Delsarte–Yudin and Cohn–Woo three-point bounds for 15 particles on the sphere S⁴ with the softened repulsion 1/(r² + 1.5)²

N = 15 classical particles lie on the unit sphere in ℝ⁵, and r is the chord between two. The energy E sums 1/(r² + 1.5)² over all 105 pairs, and E₀ is its minimum.

Bounds are rounded outwards (lower ones down, upper ones up). The percentages that pairs and triples leave or close come from the printed bounds.

With t = x·y = 1 − r²/2, a pair has f(t) = 1/(3.5 − 2t)². The zonal polynomials of S⁴ are P₁ = t, P₂ = (5t² − 1)/4, P₃ = (7t³ − 3t)/4, P₄ = (21t⁴ − 14t² + 1)/8, … By the addition theorem, each structure factor S_k = 1 + (2/15) Σ_pairs P_k(t) is a sum of squares. For h = Σ c_k P_k,
E = 112.5 c₀ − 7.5 h(1) + Σ_pairs (f − h) + 7.5 Σ_(k≥1) c_k S_k,
so E₀ ≥ 112.5 c₀ − 7.5 h(1) if h ≤ f and c₁, c₂, … ≥ 0.

Where should h touch f? The uniform moments are ⟨t^j⟩ = 0, 1/5, 0, 3/35, … If S₁ to S_m vanished, a particle's 14 partners would have Σ t^j = 15⟨t^j⟩ − 1 = −1, 2, −1, 2/7, … up to j = m. Rule m, the Gauss or Radau quadrature for these sums, puts w partners at each root t of a polynomial. As f's derivatives are nonnegative, its Hermite interpolant there is an h ≤ f. Each has c_k ≥ 0, and proves E₀ ≥ 7.5 Σ w f. The last column is the rule's own 1 + Σ w P_(m+1)(t), which no real configuration can make negative. All entries are calculated from the unrounded t and w.
m | polynomial | t (w) | f(t) | lower bound | S_(m+1)
1 | 14t + 1 | −1/14 (14) | 0.07536 | 7.912 | −2.4
2 | (t + 1)(13t − 1) | −1 (1.93), 1/13 (12.07) | 0.03306, 0.08931 | 8.564 | −1.6
3 | 9t² + 4t − 1 | −0.623 (4.37), 0.178 (9.63) | 0.04440, 0.1012 | 8.7677 | 1.0
At m = 4, the rule has a root outside (−1, 1). Rule 3 has S₅ = 2.4, S₆ = 0.68, S₇ = 0.13, S₈ = 1.3, S₉ = 1.2, and nothing negative up to k = 16, so by duality those degrees add nothing.

For an explicit h of degree 3, round the nodes to −0.6, −0.6, 0.2, 0.2 (doubled where h is tangent). Calculated unrounded and shown to 6 decimals, f's divided differences are
order 0: 0.045269, 0.045269, 0.104058, 0.104058
order 1: 0.038527, 0.073486, 0.134269
order 2: 0.043699, 0.075978
order 3: 0.040349
h = 0.045269 + 0.038527(t + 0.6) + 0.043699(t + 0.6)² + 0.040349(t + 0.6)²(t − 0.2)
= 0.081212 + 0.095808t + 0.084048t² + 0.040349t³
= 0.098022 + 0.1131 P₁ + 0.067238 P₂ + 0.023057 P₃.
Here f − h = (t + 0.6)²(t − 0.2)² f⁽⁴⁾(ξ)/24 ≥ 0, h(1) = 0.301417 and E₀ ≥ 8.766.

Could real particles follow rule 3? Call its shells A, B. The polynomials ℓ_a = Σ ℓ_ak P_k that are 1 on shell a and 0 on the others are 0.2226 − 1.2481 P₁, 0.7774 + 1.2481 P₁. Sums of their products would be uniform averages, so a pair in shell c, at t, would carry 15 Σ ℓ_ak ℓ_bk P_k(t)/n_k − ℓ_a(1)δ_bc − ℓ_b(1)δ_ac triangles with the other sides a and b, where n_k = 1, 5 counts harmonics. The table uses the unrounded t and ℓ.
ab on c | Gram determinant | count
AA on A | −0.647 | −0.116
AB on A | 0.331 | 3.481
BB on A | 0.509 | 6.154
AA on B | 0.331 | 1.577
AB on B | 0.509 | 2.788
BB on B | 0.916 | 5.847
The count is negative for AA on A. About one particle, each of its B partners would see others at azimuthal cosines −0.676 (×2.788), 0.151 (×5.847), so (from the unrounded values) their structure factors on S³ would start 0, 0, 0.32, 1.22, 2.39, 0.34.

For three distinct particles x, y, z let u = x·y, v = x·z, p = y·z − uv and q = (1 − u²)(1 − v²). The zonal polynomials of the azimuths about x become Q₀ = 1, Q₁ = p, Q₂ = (4p² − q)/3, Q₃ = 2p³ − pq, Q₄ = (16p⁴ − 12p²q + q²)/5, Q₅ = (16p⁵ − 16p³q + 3pq²)/3, … Averaged over triples, M_k[i, j] = 13⟨u^i v^j Q_k⟩ + ⟨u^(i+j) (1 − u²)^k⟩ is positive semidefinite, by the same addition theorem, and the Gram determinant requires q ≥ p². A semidefinite program adds this up to total degree D, and interval arithmetic verifies its bound.
D | moments | nearest shells t (w) with w > 0.06, uncertified | lower bound | seconds
6 | 22 | −1 (0.1), −0.62 (4.2), −0.09 (0.5), 0.19 (9.2) | 8.7718 | 0.09
8 | 40 | −0.66 (3.7), −0.18 (1.2), 0.16 (7.2), 0.3 (1.8) | 8.7808 | 0.1
10 | 66 | −0.69 (2.6), −0.55 (1.4), 0.02 (3.4), 0.23 (6.6) | 8.7816 | 0.4
12 | 101 | −0.6 (4.6), 0.19 (9.4) | 8.7832 | 2.9
14 | 146 | −0.6 (4.6), 0.19 (9.4) | no gain | 10
16 | 203 | −0.6 (4.6), 0.19 (9.4) | no gain | 22

The best of 1000 numerical descents has, numerically, 2 kinds of site (10 + 5). Its pairs lie at t = −0.820 (×10), −0.496 (×20), −1/4 (×10), 0.160 (×20), 0.205 (×40), 0.344 (×5), where f = 0.03786, 0.04956, 0.06250, 0.09887, 0.1047, 0.1265 (at the unrounded t). Its verified energy gives 8.7832 ≤ E₀ ≤ 8.7939. Random positions average 10.779, so the correlation energy (the amount that the upper bound saves) is 1.985. Pairs alone leave 1.3% of the correlation energy. Triples close 15.6% of that at D = 6, 50.0% at D = 8, 53.1% at D = 10, 59.2% at D = 12, 59.2% at D = 14 and 59.2% at D = 16, leaving 0.54%.

At D = 8 the gain over pairs (uncertified) falls to 71% without M₀, 29% without M₁ and 56% without M₂. It stays above 95% without any one of q ≥ p², M₃ and M₄. At D = 14, S₁ to S₅ are 0, 0, 0.093, 0.88, 2.4 in the relaxed optimum (where 0 means under 10⁻⁴) and 0, 0.0081, 0.0057, 1.3, 1.8 in the trial. On the trial, the certificate's slack comes from penalized triangles (47%), M₂ (23%), M₄ (13%), M₃ (7%) and smaller terms (10%). No pair's slack can exceed the gap, so interval bounds on it show that a ground state has every r ≥ 0.58.